Quantum Max Cut on a graph with 7 vertices and 13 edges

On 7 qubits, hᵢⱼ = (1 − SWAPᵢⱼ)/2 projects on a singlet. Bound the top eigenvalue λ of Σ hᵢⱼ over the 13 edges 1–2, 1–3, 1–4, 2–3, 2–5, 2–6, 3–4, 3–7, 4–5, 4–6, 5–6, 5–7, 6–7.

Bounds are rounded outwards (lower ones down, upper ones up). Percentages come from the printed bounds, and the share of λ that the matching achieves is rounded down.

Any state's score bounds λ from below. A maximum cut, {1,3,5,6} | {2,4,7}, misses 1–3, 5–6, and scores 11/2 as a product state. Singlets on the matching 2–6, 3–7, 4–5 leave 1/4 on the other edges, and score 3 + 10/4 = 5.5.

From above, a star of d edges has Σh ≤ (d+1)/2, so the positive parts of 2⟨h⟩ − 1 form a fractional matching. Its dual, yᵢ + yⱼ ≥ 1 with y = 1/2 on every vertex, gives λ ≤ (13 + 3.5)/2 = 8.25.

Squares of Hermitian operators are nonnegative, and expand by h² = h and {hᵢⱼ, hᵢₖ} = (hᵢⱼ + hᵢₖ − hⱼₖ)/2. Images are under the 4 symmetries generated by (5 6) and (2 4).
  (7 − 3(h₁₂ + h₂₃ + h₂₅ + h₂₆))² = 49 − 19.5(h₁₂ + h₂₃ + h₂₅ + h₂₆) − 4.5(h₁₃ + h₁₅ + h₁₆ + h₃₅ + h₃₆ + h₅₆), weight 29, 2 images
  (8 − 4(h₂₅ + h₄₅) − 5h₅₆ − 3h₅₇)² = 64 − 24(h₂₅ + h₄₅) − 27.5h₅₆ − 19.5h₅₇ − 8h₂₄ − 10(h₂₆ + h₄₆) − 6(h₂₇ + h₄₇) − 7.5h₆₇, weight 9, 2 images
  (5 − 3h₃₇ − 2(h₅₇ + h₆₇))² = 25 − 15h₃₇ − 11(h₅₇ + h₆₇) − 3(h₃₅ + h₃₆) − 2h₅₆, weight 57
  (3 − 2(h₁₂ + h₁₃ + h₂₃))² = 9 − 6(h₁₂ + h₁₃ + h₂₃), weight 51, 2 images
The weighted sum is ≥ 0, with constant 2×29×49 + 2×9×64 + 57×25 + 2×51×9 = 6337. Dropping non-edges, each coefficient of −h should reach 871:
  1–2, 1–4: 29×19.5 + 51×6 = 871.5
  1–3: 2×29×4.5 + 2×51×6 = 873
  2–3, 3–4: 29×19.5 + 51×6 = 871.5
  2–5, 2–6, 4–5, 4–6: 29×19.5 + 9×24 + 9×10 = 871.5
  3–7: 57×15 = 855, short by 16
  5–6: 2×29×4.5 + 2×9×27.5 + 57×2 = 870, short by 1
  5–7, 6–7: 9×19.5 + 9×7.5 + 57×11 = 870, short by 1 each
Since h ≤ 1, λ ≤ (6337 + 19)/871 < 7.2974.

Diagonalization certifies 6.98390 ≤ λ ≤ 6.98391. Measured from the lower end, the stars are 18% off and these squares 4.5%. At level k of a hierarchy, a semidefinite program finds the best sum of squares of degree-k polynomials in Paulis or swaps:
  Pauli level 1 (12 moments): λ ≤ 10.0001, 43% off
  swap level 1 (53 moments): λ ≤ 7.0056, 0.31% off
  Pauli level 2 (53 moments): λ ≤ 6.9853, 0.020% off
  swap level 2 (89 moments, 0.5 s): λ ≤ 6.98391, <0.001% off

Uncertified ⟨h⟩ at swap level 1 (in brackets, the top eigenstate), for one edge of each symmetry class: 0.57 (0.60) on 1–2, 0.14 (0.06) on 1–3, 0.59 (0.62) on 2–3, 0.63 (0.63) on 2–5, 0.70 (0.71) on 3–7, 0.06 (0.00) on 5–6, 0.64 (0.64) on 5–7. The relaxation puts 7.584 on the 21 pairs within {1…7}, where a total spin ≥ 1/2 allows (7 − 1)(7 + 3)/8 = 7.5. That constraint alone gives 6.9853, closing 94% of the gap.

Total spin 7/2 scores 0. For each lower total spin S, the top eigenvalue, and its bound from swap level 1 with ⟨hS²⟩ = S(S+1)⟨h⟩ imposed:
  S = 5/2, irrep [6,1], dimension 7 − 1 = 6: x/2 ≈ 3.321, where x⁴ − 17x³ + 103x² − 263x + 238 = 0; bound 3.321
  S = 3/2, irrep [5,2], dimension 21 − 7 = 14: 5.642; bound 5.646
  S = 1/2, irrep [4,3], dimension 35 − 21 = 14: 6.984; bound 6.985
Only S = 1/2 has a bound reaching λ.

By the printed squares alone, the matching achieves 5.5/7.2974 ≥ 75.3% of λ.